Freezing one spin at a time: a lower bound for a ring of 11 sites in the Hubbard model

The 11 sites have one orbital each, and the 11 bonds are 1–2–…–11 and 1–11. The Hamiltonian is H = −t Σ hᵢⱼ + U Σ nᵢ↑nᵢ↓, where hᵢⱼ = Σσ (c†ᵢσ cⱼσ + h.c.) hops along a bond. Here t = −1 and U = 3, so energies are in units of |t|.

We bound E₀, the lowest energy of this finite lattice model with 10 electrons, from below using only 11×11 matrices.

Bounds are rounded outwards (lower ones down, upper ones up), unless marked “about”. Percentages come from the printed numbers.

The one-electron levels are −1.9190 (twice), −1.3097 (twice), −0.2846 (twice), 0.8308 (twice), 1.6825 (twice) and 2, so 10 free electrons leave an open shell, with two in the two orbitals at −0.2846. Minimizing the one-body part and the interaction separately gives about −13.48. From above, the best determinant found, which breaks spin symmetry with |n↑ − n↓| up to 0.63, gives −7.325 and a Lanczos vector of spin 1 over 213,444 determinants gives E₀ ≤ −8.441, a correlation energy of 1.116.

Every multiplet has a state with five electrons of each spin. Write H = H↑ + H↓, where H↑ has the up spins' one-body terms and half of the interaction. The down electrons don't move in H↑ (a Falicov–Kimball model), so its minimum is found by freezing them on five sites, raising those by 1.5, and filling the lowest five levels. H↓ has the same minimum. There are 462 patterns, in 26 symmetry classes, and all were bounded in interval arithmetic in <0.01 s. These are the lowest eight and the highest two. A bond is cut if just one of its ends holds a frozen electron.

frozen on | equivalent patterns | bonds cut | moving electrons there | energy ≥
{1, 3, 5, 7, 9} | 11 | 10 | 1.03 | −4.5627
{1, 3, 4, 6, 8} | 22 | 8 | 0.99 | −4.5572
{1, 2, 4, 6, 8} | 22 | 8 | 1.00 | −4.5442
{1, 2, 4, 6, 7} | 11 | 6 | 1.06 | −4.3842
{1, 2, 4, 6, 9} | 22 | 8 | 1.13 | −4.3632
{1, 2, 4, 5, 7} | 22 | 6 | 1.03 | −4.3463
{1, 3, 4, 6, 9} | 11 | 8 | 1.10 | −4.3433
{1, 2, 5, 6, 8} | 22 | 6 | 1.15 | −4.3167
{1, 2, 3, 4, 5} | 11 | 2 | 1.38 | −4.0294
{1, 2, 3, 4, 7} | 22 | 4 | 1.34 | −4.0189

With {1, 3, 5, 7, 9} frozen, the filled levels are −1.489, −1.308, −0.886, −0.729 and −0.151, and the next is 0.471. No pattern cuts more than its 10 bonds. Before rounding, the filled levels add up to the table's first energy, so E₀ ≥ 2×(−4.5627) = −9.1254. That closes 86% of the distance from −13.48 to the upper bound and leaves 61% of the correlation energy. A term Σ wᵢ(nᵢ↑ − nᵢ↓) can be moved from one half to the other, but all sites are equivalent and the bound is concave in w, so that gains nothing. For other U and electron numbers N the same steps give:

U | N | a lowest pattern at w = 0 | bonds cut | E₀ ≥ | E₀ ≤ (determinant)
−4 | 10 | {1, 3, 5, 7, 9} | 10 | −27.041 | −24.781
0.5 | 10 | {1, 3, 5, 7, 9} | 10 | −12.554 | −12.393
2 | 10 | {1, 3, 5, 7, 9} | 10 | −10.279 | −9.162
4 | 10 | {1, 3, 4, 6, 8} | 8 | −8.233 | −5.983
8 | 10 | {1, 3, 4, 6, 8} | 8 | −6.159 | −3.602
16 | 10 | {1, 3, 4, 6, 8} | 8 | −4.638 | −2.617
3 | 4 | {1, 2} | 2 | −7.227 | −6.616
3 | 6 | {1, 2, 3} | 2 | −9.327 | −8.164
3 | 8 | {1, 3, 6, 9} | 8 | −9.973 | −8.556
3 | 12 | {1, 2, 4, 6, 8, 10} | 10 | −6.203 | −4.386
3 | 14 | {1, 2, 4, 5, 7, 8, 10} | 8 | −0.879 | 0.588
3 | 16 | {1, 2, 3, 4, 5, 6, 7, 8} | 2 | 5.594 | 6.719